Vibrational levels v = 0 to 8 of ²⁹Si¹³C

The ³Π state of ²⁹Si¹³C, not rotating and with electron spin ignored, is modelled in cm⁻¹ on the whole line by

H = −6.78 d²/dx² + V, V = 33600y² + 2700y³ − 3500y⁴ − 4100y⁵ + 4000y⁶, y = 1 − e⁻ˣ < 1.

Here x = 1.9(r − 1.713) for a bond length r in Å, and the reduced mass 8.9755 u gives the kinetic coefficient K = 6.78. V was fitted to B3LYP/def2-TZVPP energies from 1.49 to 2.08 Å (rms error 4 cm⁻¹ about its unrounded minimum) and made to keep a single well outside that range; the rounded numbers define H.

Enclose the eigenvalues E₀ < … < E₈. Could a single Morse curve have these 9 levels? All claims are about this model, not about experiment.

Bounds, including derived ones and any figure marked "at least", are rounded outwards (lower ones down, upper ones up). Unless stated otherwise, widths and differences come from the printed numbers.

A lower bound on E₈ from a trial function needs one on E₉ first. The Morse curve M = 32500(y + 0.0032)² − 12 lies under V, since V − M ≈ 11.67 − 208y + 1100y² + 2700y³ − 3500y⁴ − 4100y⁵ + 4000y⁶ is never negative for y ≤ 1 (Sturm's theorem). Its levels, 941.8333(v + ½) − 6.78(v + ½)² − 12, are lower bounds by the min–max principle: E₀ ≥ 457.2, E₁ ≥ 1385.4, E₂ ≥ 2300.2, E₃ ≥ 3201.3, E₄ ≥ 4088.9, E₅ ≥ 4962.9, E₆ ≥ 5823.4, E₇ ≥ 6670.3, E₈ ≥ 7503.7 and E₉ ≥ 8323.5.

As trial functions take φ_v = exp(−(69.7 − v)x − 69.9e⁻ˣ) L_v^(139.4 − 2v)(139.8e⁻ˣ), with L a Laguerre polynomial. They are the eigenfunctions of a Morse curve close to 33127(y + 0.00429)², and their mean energies ε and variances σ² are rational. Kato's inequalities, ε − σ²/(β − ε) ≤ E_v ≤ ε + σ²/(ε − α) for E_(v−1) ≤ α < ε < β ≤ E_(v+1), pass each level's best bound so far to its neighbour. Going down, the first step is 7605.536 − 1095.2/(8323.5 − 7605.536) for E₈. Going up from E₀ ≤ 475.61, the first step is 1415.776 + 863.2/940.166 for E₁.

v | ε | σ² | lower | upper
0 | 475.608 | 402.2 | 475.18 | 475.61
1 | 1415.776 | 863.2 | 1414.84 | 1416.70
2 | 2341.967 | 900.2 | 2340.97 | 2342.94
3 | 3254.179 | 766.2 | 3253.32 | 3255.03
4 | 4152.413 | 622.1 | 4151.70 | 4153.11
5 | 5036.665 | 559.2 | 5036.02 | 5037.30
6 | 5906.937 | 617.8 | 5906.21 | 5907.65
7 | 6763.228 | 802.5 | 6762.27 | 6764.17
8 | 7605.536 | 1095.2 | 7604.01 | 7606.84

Lehmann's method uses all functions at once: if (H − λ)(H − 8323.5) is negative on a j-dimensional space, at least j levels lie between λ and 8323.5, and as at most 9 lie below that, E_(9−j) > λ. Take exp(−(61.7 + k)x − 69.9e⁻ˣ) for k = 0, …, N − 1, which span φ₀ to φ₈ at N = 9. With Ritz values from above, the widths for some of the levels, in parts per million of the fundamental (940.5 cm⁻¹), are as follows. The first row is the table above, and the others are taken before rounding. Only the first row's time includes optimizing the exponents.

functions | E₀ | E₁ | E₄ | E₆ | E₇ | E₈ | time
one each | 460 | 2000 | 1500 | 1500 | 2000 | 3000 | 900 ms
N = 9 | <0.001 | <0.001 | 14 | 190 | 380 | 1200 | 8 ms
N = 13 | <0.001 | <0.001 | <0.001 | 0.071 | 1.9 | 69 | 20 ms
N = 17 | <0.001 | <0.001 | <0.001 | <0.001 | <0.001 | 0.0023 | 20 ms

For v = 2, 3, 4 and 5, ε is provably below E_v (by up to 0.093), so the mean alone would have been a false upper bound. The best of these enclosures for ²⁹Si¹³C, rounded outwards, are:

v | E_v | E_v − 2E_(v−1) + E_(v−2)
0 | [475.20679, 475.20680] | –
1 | [1415.67607, 1415.67608] | –
2 | [2342.01666, 2342.01667] | [−14.12871, −14.12867]
3 | [3254.27234, 3254.27235] | [−14.08493, −14.08489]
4 | [4152.47940, 4152.47941] | [−14.04864, −14.04860]
5 | [5036.66708, 5036.66709] | [−14.01940, −14.01936]
6 | [5906.85812, 5906.85813] | [−13.99666, −13.99662]
7 | [6763.06939, 6763.06940] | [−13.97979, −13.97975]
8 | [7605.31252, 7605.31253] | [−13.96816, −13.96812]

A Morse spectrum has equal second differences, so these levels are not one. Extrapolating it from the lowest three gives 28E₂ − 48E₁ + 21E₀ for v = 8. That lies in [7603.35723, 7603.35820], and is too low by at least 1.9 cm⁻¹.

Gaps and ratios use the printed bounds unless stated. Intermediate decimals and uncertified values are each rounded from full precision.